Temple's inequality for hard-core bosons on a graph of seven sites and twelve bonds

The bonds ⟨ij⟩ are 1–2, 1–3, 1–4, 2–3, 2–5, 3–4, 3–5, 4–6, 4–7, 5–6, 5–7, 6–7. N bosons, at most one to a site, have H = Σ [V nᵢnⱼ − t(bᵢ†bⱼ + bⱼ†bᵢ)]. Enclose the lowest eigenvalue E₀ for
  (a) N = 2; t = 1; V = 3
  (b) N = 2; t = 2 on 1–2, 1–4, 2–5, 6–7 and 1 elsewhere; V = 4 on 1–2, 1–4, 2–5, 6–7 and 2 elsewhere

Bounds on energies and overlaps are rounded outwards (lower ones down, upper ones up). Percentages come from the rounded numbers as printed.

(a) No off-diagonal element is positive, so by Perron–Frobenius some ground state is nonnegative and has every symmetry. Up to the site permutations (6 7) and (1 2)(4 5), the amplitudes (with their weights) are ψ₁ on 1100000 (1), ψ₂ on 1010000 (2), ψ₃ on 1001000 (2), ψ₄ on 1000100 (2), ψ₅ on 1000010 (4), ψ₆ on 0011000 (2), ψ₇ on 0010010 (2), ψ₈ on 0001100 (1), ψ₉ on 0001010 (4), ψ₁₀ on 0000011 (1). The weight w counts the configurations that share an amplitude. H is symmetric for the squared norm Σ wψ², and ⟨H⟩ = Σ wψ(Hψ)/Σ wψ². On the amplitudes, H acts as
  (Hψ)₁ = 3ψ₁ − 2ψ₂ − 2ψ₄
  (Hψ)₂ = −ψ₁ + 2ψ₂ − ψ₃ − ψ₄ − ψ₆
  (Hψ)₃ = −ψ₂ + 3ψ₃ − ψ₄ − 2ψ₅ − ψ₆
  (Hψ)₄ = −ψ₁ − ψ₂ − ψ₃ − 2ψ₅ − ψ₆ − ψ₈
  (Hψ)₅ = −ψ₃ − ψ₄ − 2ψ₅ − ψ₇ − ψ₉
  (Hψ)₆ = −ψ₂ − ψ₃ − ψ₄ + 3ψ₆ − 2ψ₇ − ψ₈
  (Hψ)₇ = −2ψ₅ − 2ψ₆ − ψ₇ − 2ψ₉
  (Hψ)₈ = −2ψ₄ − 2ψ₆ − 4ψ₉
  (Hψ)₉ = −ψ₅ − ψ₇ − ψ₈ + 2ψ₉ − ψ₁₀
  (Hψ)₁₀ = −4ψ₉ + 3ψ₁₀

Delete row and column 5. What is left maps (1, 1, 1, 2, 2, 2, 3, 1, 1) to (−3, −4, −2, −8, −5, −8, −12, −4, −1), so none of its levels is below the smallest entry-by-entry ratio of the second vector to the first (Barta). By interlacing, the second level of these equations is at least β = −4. Then ⟨(H − E₀)(H − β)⟩ ≥ 0 gives E₀ ≥ ⟨H⟩ − σ²/(β − ⟨H⟩), for a state of variance σ² with ⟨H⟩ < β (Temple), while E₀ ≤ ⟨H⟩.

ψ = (1, 1, 2, 4, 4, 2, 4, 4, 2, 1) has Hψ = (−7, −7, −9, −18, −20, −13, −20, −20, −9, −5), and
  ⟨ψ|ψ⟩ = 1 + 2 + 8 + 32 + 64 + 8 + 32 + 16 + 16 + 1 = 180
  ⟨ψ|Hψ⟩ = −7 − 14 − 36 − 144 − 320 − 52 − 160 − 80 − 72 − 5 = −890
  ⟨Hψ|Hψ⟩ = 49 + 98 + 162 + 648 + 1600 + 338 + 800 + 400 + 324 + 25 = 4444
So ⟨H⟩ = −890/180 = −89/18 ≤ −4.9444 and σ² = 4444/180 − (890/180)² ≈ 0.2414. In terms of the three sums, Temple's bound is (β⟨ψ|Hψ⟩ − ⟨Hψ|Hψ⟩)/(β⟨ψ|ψ⟩ − ⟨ψ|Hψ⟩), so E₀ ≥ [−4·(−890) − 4444]/[−4·180 + 890] = −26/5 = −5.2.

ψ = (5, 5, 7, 14, 15, 9, 16, 15, 7, 4) has Hψ = (−23, −25, −37, −71, −74, −46, −78, −74, −36, −16), and
  ⟨ψ|ψ⟩ = 25 + 50 + 98 + 392 + 900 + 162 + 512 + 225 + 196 + 16 = 2576
  ⟨ψ|Hψ⟩ = −115 − 250 − 518 − 1988 − 4440 − 828 − 2496 − 1110 − 1008 − 64 = −12817
  ⟨Hψ|Hψ⟩ = 529 + 1250 + 2738 + 10082 + 21904 + 4232 + 12168 + 5476 + 5184 + 256 = 63819
So ⟨H⟩ = −12817/2576 = −1831/368 ≤ −4.9755 and σ² = 63819/2576 − (12817/2576)² ≈ 0.0184. Then E₀ ≥ [−4·(−12817) − 63819]/[−4·2576 + 12817] = −1793/359 ≥ −4.9945. This state's squared overlap with the ground state is at least (β − ⟨H⟩)/(β − E₀) (Eckart), and so by the lower bound at least 0.980.

Hence −4.9945 ≤ E₀ ≤ −4.9755, a gap of 0.38% of the trial energy's depth below the best unsymmetrized configuration (at 0). Numerically (uncertified) E₀ ≈ −4.9780, so the lower bound has 87% of the slack.

(b) Now
  (Hψ)₁ = 4ψ₁ − 2ψ₂ − 4ψ₄
  (Hψ)₂ = −ψ₁ − ψ₃ − ψ₄ − 2ψ₆
  (Hψ)₃ = −ψ₂ + 4ψ₃ − 2ψ₄ − 2ψ₅ − ψ₆
  (Hψ)₄ = −2ψ₁ − ψ₂ − 2ψ₃ − 2ψ₅ − ψ₆ − 2ψ₈
  (Hψ)₅ = −ψ₃ − ψ₄ − 4ψ₅ − ψ₇ − 2ψ₉
  (Hψ)₆ = −2ψ₂ − ψ₃ − ψ₄ + 2ψ₆ − 2ψ₇ − ψ₈
  (Hψ)₇ = −2ψ₅ − 2ψ₆ − 2ψ₇ − 2ψ₉
  (Hψ)₈ = −4ψ₄ − 2ψ₆ − 4ψ₉
  (Hψ)₉ = −2ψ₅ − ψ₇ − ψ₈ − ψ₁₀
  (Hψ)₁₀ = −4ψ₉ + 4ψ₁₀

Delete row and column 5. What is left maps (2, 2, 1, 3, 2, 2, 4, 2, 1) to (−8, −10, −6, −18, −12, −12, −24, −7, −4), so β = −6.

ψ = (2, 1, 2, 4, 4, 2, 3, 4, 2, 1) has Hψ = (−10, −12, −11, −27, −29, −14, −22, −28, −16, −4), and
  ⟨ψ|ψ⟩ = 4 + 2 + 8 + 32 + 64 + 8 + 18 + 16 + 16 + 1 = 169
  ⟨ψ|Hψ⟩ = −20 − 24 − 44 − 216 − 464 − 56 − 132 − 112 − 128 − 4 = −1200
  ⟨Hψ|Hψ⟩ = 100 + 288 + 242 + 1458 + 3364 + 392 + 968 + 784 + 1024 + 16 = 8636
So ⟨H⟩ = −1200/169 ≤ −7.1005 and σ² = 8636/169 − (1200/169)² ≈ 0.6822. Then E₀ ≥ [−6·(−1200) − 8636]/[−6·169 + 1200] = −718/93 ≥ −7.7205.

ψ = (6, 6, 7, 14, 16, 8, 13, 15, 9, 3) has Hψ = (−44, −43, −46, −102, −116, −58, −92, −108, −63, −24), and
  ⟨ψ|ψ⟩ = 36 + 72 + 98 + 392 + 1024 + 128 + 338 + 225 + 324 + 9 = 2646
  ⟨ψ|Hψ⟩ = −264 − 516 − 644 − 2856 − 7424 − 928 − 2392 − 1620 − 2268 − 72 = −18984
  ⟨Hψ|Hψ⟩ = 1936 + 3698 + 4232 + 20808 + 53824 + 6728 + 16928 + 11664 + 15876 + 576 = 136270
So ⟨H⟩ = −18984/2646 = −452/63 ≤ −7.1746 and σ² = 136270/2646 − (18984/2646)² ≈ 0.0254. Then E₀ ≥ [−6·(−18984) − 136270]/[−6·2646 + 18984] ≥ −7.1963. This state's squared overlap with the ground state is at least 0.981.

Hence −7.1963 ≤ E₀ ≤ −7.1746, a gap of 0.30% of the trial energy's depth below the best unsymmetrized configuration (at 0). Numerically E₀ ≈ −7.1770, so the lower bound has 89% of the slack.